Intermediate Hamiltonians for the hyperbolic screened Coulomb potential

In the continuum in three dimensions, H = −½∇² + V(r) in atomic units, with V(r) = −1/sinh(r). Bound the lowest level E with ℓ = 0, by splitting off a solvable Coulomb Hamiltonian H₀ and projecting the rest on N functions. Errors, in brackets, are relative to the binding energy.

Bounds are rounded outwards (lower ones down, upper ones up), and the Sturmians' κ and Z in the safe direction. Errors come from the printed numbers.

Write H = H₀ + W with W > 0. By Cauchy–Schwarz, W ≥ Σ|i⟩(B⁻¹)ᵢⱼ⟨j| for any N functions, where Bᵢⱼ = ⟨i|1/W|j⟩. Bazley takes H₀'s lowest eigenstates, so the levels are bounded below by those of an N×N matrix, but capped at the first level of H₀ that is left out. Ritz's upper bound uses ⟨i|W|j⟩ in place of B⁻¹. Integrals and eigenvalues are enclosed in interval arithmetic, and errors are measured from the middle of a validated node count's interval. The tables give that matrix's lowest eigenvalue, the cap, and the resulting bounds.

For ℓ = 0, −0.331935237 < E < −0.331935236. The base potential −1.05/r leaves W = 1.05/r − 1/sinh(r). H₀'s levels begin −0.55125, −441/3200 and −49/800, and its first two reduced radial functions are r e^(−21r/20) and (1 − 21r/40)r e^(−21r/40). In the first, ⟨1/W⟩ ≈ 4.63585, whose inverse 0.215710 replaces ⟨W⟩ ≈ 0.219852. For N = 2, with normalized functions, B ≈ [[4.63585, 0.0984969], [0.0984969, 5.96918]] and B⁻¹ ≈ [[0.215786, −0.00356066], [−0.00356066, 0.167586]].
N | matrix's lowest | cap | lower | Ritz
1 | −0.33554 | −441/3200 | −0.3356 (1.1%) | −0.33139 (0.16%)
2 | −0.33550 | −49/800 | −0.3355 (1.1%) | −0.33145 (0.15%)
3 | −0.33548 | −441/12800 | −0.3355 (1.1%) | −0.33147 (0.14%)
4 | −0.33546 | −0.02205 | −0.3355 (1.1%) | −0.33148 (0.14%)
6 | −0.33545 | −9/800 | −0.3355 (1.1%) | −0.33149 (0.13%)

Bound Coulomb states are not complete, but the Sturmians Sₙ, which are r e^(−κr) times Laguerre polynomials orthonormal in the weight 1/r, are. With a base −Z/r, they make H₀ + ½κ² diagonal, with entries κ(n + 1) − Z for n = 0, 1, …. Projecting W on Sₙ/r then proves E ≥ −½κ² if that diagonal plus B⁻¹ is positive, and no omitted entry is negative. Any Z ≥ 1 keeps W positive, and Z is taken about as large as the omitted entries allow. The Ritz column uses its own κ, at which −½κ² is its result. For N = 1, κ = 0.8173 and Z = 1.63 give the entries −0.8127 and 0.0046, and B⁻¹ ≈ 0.812741 lifts the first to 0.000041. For N = 2, κ = 0.815 and Z = 2.4 give the entries −1.585, −0.77 and 0.045. Then B ≈ [[0.62409062, 0.071632885], [0.071632885, 0.54667216]], and the sum [[0.04179859, −0.2131667], [−0.2131667, 1.087182]] has determinant 2.6×10⁻⁶.
N | κ | Z | lower | Sturmian Ritz | time
1 | 0.8173 | 1.63 | −0.3340 (0.62%) | −0.276 (17%) | 0.3 s
2 | 0.815 | 2.4 | −0.33212 (0.056%) | −0.3294 (0.76%) | 0.6 s
3 | 0.814847 | 3.2 | −0.331988 (0.016%) | −0.331835 (0.030%) | 0.9 s
4 | 0.814802 | 4 | −0.331952 (0.0051%) | −0.331835 (0.030%) | 1.2 s
6 | 0.81478288 | 5.7 | −0.33193558 (0.00010%) | −0.331923 (0.0037%) | 1.8 s
From below, one Sturmian beats the best result with six bound states.